Sums of squares for the gap of a 6-state chain with a matrix-product ground state

On an infinite chain with the states |0⟩, |1⟩, |2⟩, |3⟩, |4⟩, |5⟩, Ω has amplitudes ⋯A(s₁)A(s₂)⋯, where
A(0) = [[0,1,0], [0,0,−1], [0,0,0]]
A(1) = [[1,0,0], [0,0,0], [0,0,−1]]
A(2) = [[0,0,0], [2,0,0], [0,−1,0]]
A(3) = [[1,0,0], [0,−1,0], [0,0,−1]]
A(4) = [[0,0,0], [1,0,0], [0,−2,0]]
A(5) = [[0,1,0], [0,0,1], [0,0,0]]
In H = Σhᵢ, each h projects 2 adjacent sites on the kernel of their density matrix in Ω. Bound the bulk gap Δ.

All bounds are rounded outwards (lower ones down, upper ones up). The percentage width comes from the printed bounds, as does the percentage after “at least”, which is rounded down.

The entries of A(s₁)A(s₂) give the 2-site states that occur in Ω:
(1,1): 2|02⟩ + |04⟩ + |11⟩ + |13⟩ + |31⟩ + |33⟩ + 2|52⟩ + |54⟩
(1,2): −|03⟩ + |10⟩ + |15⟩ + |30⟩ + |35⟩ − |53⟩
(1,3): −|00⟩ + |05⟩ − |50⟩ + |55⟩
(2,1): 2|21⟩ + 2|23⟩ − 2|32⟩ − |34⟩ + |41⟩ + |43⟩
(2,2): |02⟩ + 2|04⟩ + 2|20⟩ + 2|25⟩ + |33⟩ + |40⟩ + |45⟩ − |52⟩ − 2|54⟩
(2,3): |01⟩ + |03⟩ + |30⟩ − |35⟩ − |51⟩ − |53⟩
(3,1): −2|22⟩ − |24⟩ − 4|42⟩ − 2|44⟩
(3,2): |12⟩ + 2|14⟩ + |23⟩ + |32⟩ + 2|34⟩ + 2|43⟩
(3,3): |11⟩ + |13⟩ + |20⟩ − |25⟩ + |31⟩ + |33⟩ + 2|40⟩ − 2|45⟩
They span 9 of 36 dimensions. Products of length 2 span all 3×3 matrices and 3 sites have exactly 9 zero-energy states. So on any longer stretch those differ only by their end indices, and Ω is the infinite chain's only one. The range of h, split into the parts P that it does not mix, is the orthogonal complement, spanned by these vectors:
P₁: |00⟩ + |05⟩; |00⟩ − |50⟩; |00⟩ + |55⟩
P₂: |01⟩ + |51⟩; |03⟩ + |35⟩; |10⟩ − |15⟩; |30⟩ + |53⟩; |01⟩ − |03⟩ − |10⟩; |01⟩ + |10⟩ − |30⟩
P₃: |11⟩ − |13⟩; |11⟩ − |31⟩; |04⟩ − |11⟩ − |25⟩; |13⟩ − |20⟩ − |54⟩; |02⟩ − |04⟩ + |20⟩ − |33⟩; |02⟩ − |13⟩ − |31⟩ − |45⟩; |04⟩ − |20⟩ − |33⟩ + |40⟩; |13⟩ + |31⟩ − |40⟩ − |52⟩; |02⟩ − |20⟩ − |25⟩ + |40⟩ + |45⟩ − |52⟩
P₄: |12⟩ + |21⟩ − |23⟩; |12⟩ − |21⟩ − |32⟩; |14⟩ − |23⟩ − |32⟩; |14⟩ − |34⟩ − |41⟩; |14⟩ + |41⟩ − |43⟩; |21⟩ + |34⟩ − |43⟩
P₅: |22⟩ − |44⟩; |22⟩ − |42⟩ + |44⟩; |22⟩ − 2|24⟩

The transfer map E(X) = ΣA(s)XA(s)ᵀ is [[2,2,0], [5,1,2], [0,5,2]] on X₁₁,X₂₂,X₃₃, [[−1,0], [−4,1]] on X₁₂,X₂₃ (likewise transposed) and −2 on X₁₃ (likewise transposed). From (x + 3)(x + 2)²(x + 1)²(x − 1)²(x − 2)(x − 6) = 0 its top eigenvalue is λ = 6, with left eigenvector L = diag(5, 4, 2) and right R = diag(2, 4, 5). The next in modulus is −3, so the correlation length is 1.44.

One site has density matrix [[10,0,0,0,0,0], [0,5,0,5,0,0], [0,0,10,0,8,0], [0,5,0,9,0,0], [0,0,8,0,10,0], [0,0,0,0,0,10]]/54. A single mode Σₓe^(ikx)(Oₓ − ⟨O⟩)Ω is orthogonal to Ω, so Δ is at most its energy f/S, where f and S are the Fourier sums over all x of ⟨O₀†HOₓ⟩ and of the connected Cₓ = ⟨O₀†Oₓ⟩. The 9 best distinct bounds from the |s⟩⟨t|, with k the best multiple of π/2 or π/3 for each O:
O | ⟨O⟩ | C₀, C₁, C₂ | f | k | S | Δ ≤
|0⟩⟨3| | 0 | 1/6, 0, 13/972 | 0.207 | 0 | 367/1890 | 1.07
|0⟩⟨5| | 0 | 5/27, −25/1296, 175/7776 | 0.198 + 0.00792 cos k | π | 65/216 | 0.632
|2⟩⟨2| | 5/27 | 110/729, −16/729, 2/729 | 0.1953 − 0.04031 cos k | π | 52/243 | 1.11
|2⟩⟨3| | 0 | 1/6, −1/54, 1/972 | 0.210 − 0.0207 cos k | π | 391/1890 | 1.12
|2⟩⟨5| | 0 | 5/27, −2/81, 2/243 | 0.2262 − 0.01430 cos k | π | 7/27 | 0.928
|3⟩⟨0| | 0 | 5/27, 0, 13/972 | 0.216 | 0 | 67/315 | 1.02
|3⟩⟨5| | 0 | 5/27, 0, −1/324 | 0.216 | π/2 | 191/999 | 1.13
|5⟩⟨0| | 0 | 5/27, −25/1296, 175/7776 | 0.1893 + (16/1215) cos k | π | 65/216 | 0.586
|5⟩⟨2| | 0 | 5/27, −2/81, 2/243 | 0.252 − 0.0351 cos k | π | 7/27 | 1.11
Optimizing a plane wave of one tensor B that replaces the A's on 1, 2 sites (45, 270 parameters, 0.2 s) gives Δ ≤ 0.147, 0.128 at k = π.

Lower bounds. Let εₘ be the least nonzero level of m consecutive terms with open ends. Terms more than 1 apart commute, so their products are ≥ 0, and ‖h‖ ≤ 1. Squaring the block and adding its translates, as Knabe did, then gives Δ ≥ (mεₘ − 1)/(m − 1), which no length below makes positive. More flexibly, a semidefinite program makes Σᵢⱼhᵢhⱼ/(m − |i − j|) − γΣhᵢ/m + Y⊗1 − 1⊗Y ≥ 0 on the block, where Y acts on the excited states of m − 1 terms, within each class of strings that they connect. Over all translates Y cancels and only distant products are missing, so H² ≥ γH and Δ ≥ γ.
m | largest matrix | εₘ ≥ | unknowns in Y | γ | seconds
2 | 56 | 0.1277 | 99 | fails (≈ −0.33) | 0.1
3 | 304 | 0.1426 | 4217 | 0.0939 | 23

What mattered at m = 3. Each version of that inequality is limited by a worst block state (uncertified), whose products at distance 0, 1, … add up to about the best γ, in units of its energy. With Y = 0 it has 24, 52, 24% of its energy on successive terms, whereas Y forces equal shares.
version | % of its energy in the leading parts of h | products by distance | γ
Y = 0 | P₅: 54, P₃: 24, P₄: 22 | 1.000, −1.279, 0.040 | none
no products beyond distance 1 | P₃: 48, P₁: 17, P₅: 17, P₂: 10, the rest: 8 | 1.000, −1.188 | none
full | P₄: 35, P₅: 29, P₃: 24, P₂: 9, the rest: 3 | 1.0000, −0.9978, 0.0917 | 0.0939
The best trial state puts 3, 21, 36, 38, 2% of its energy in P₁, P₂, P₃, P₄, P₅.

So 0.0939 ≤ Δ ≤ 0.128, a width of 27% of the upper bound. The level ε₃ exceeds Δ by at least 11%. A ring of 5 sites has gap 0.182 (uncertified), but these bounds are for the infinite chain.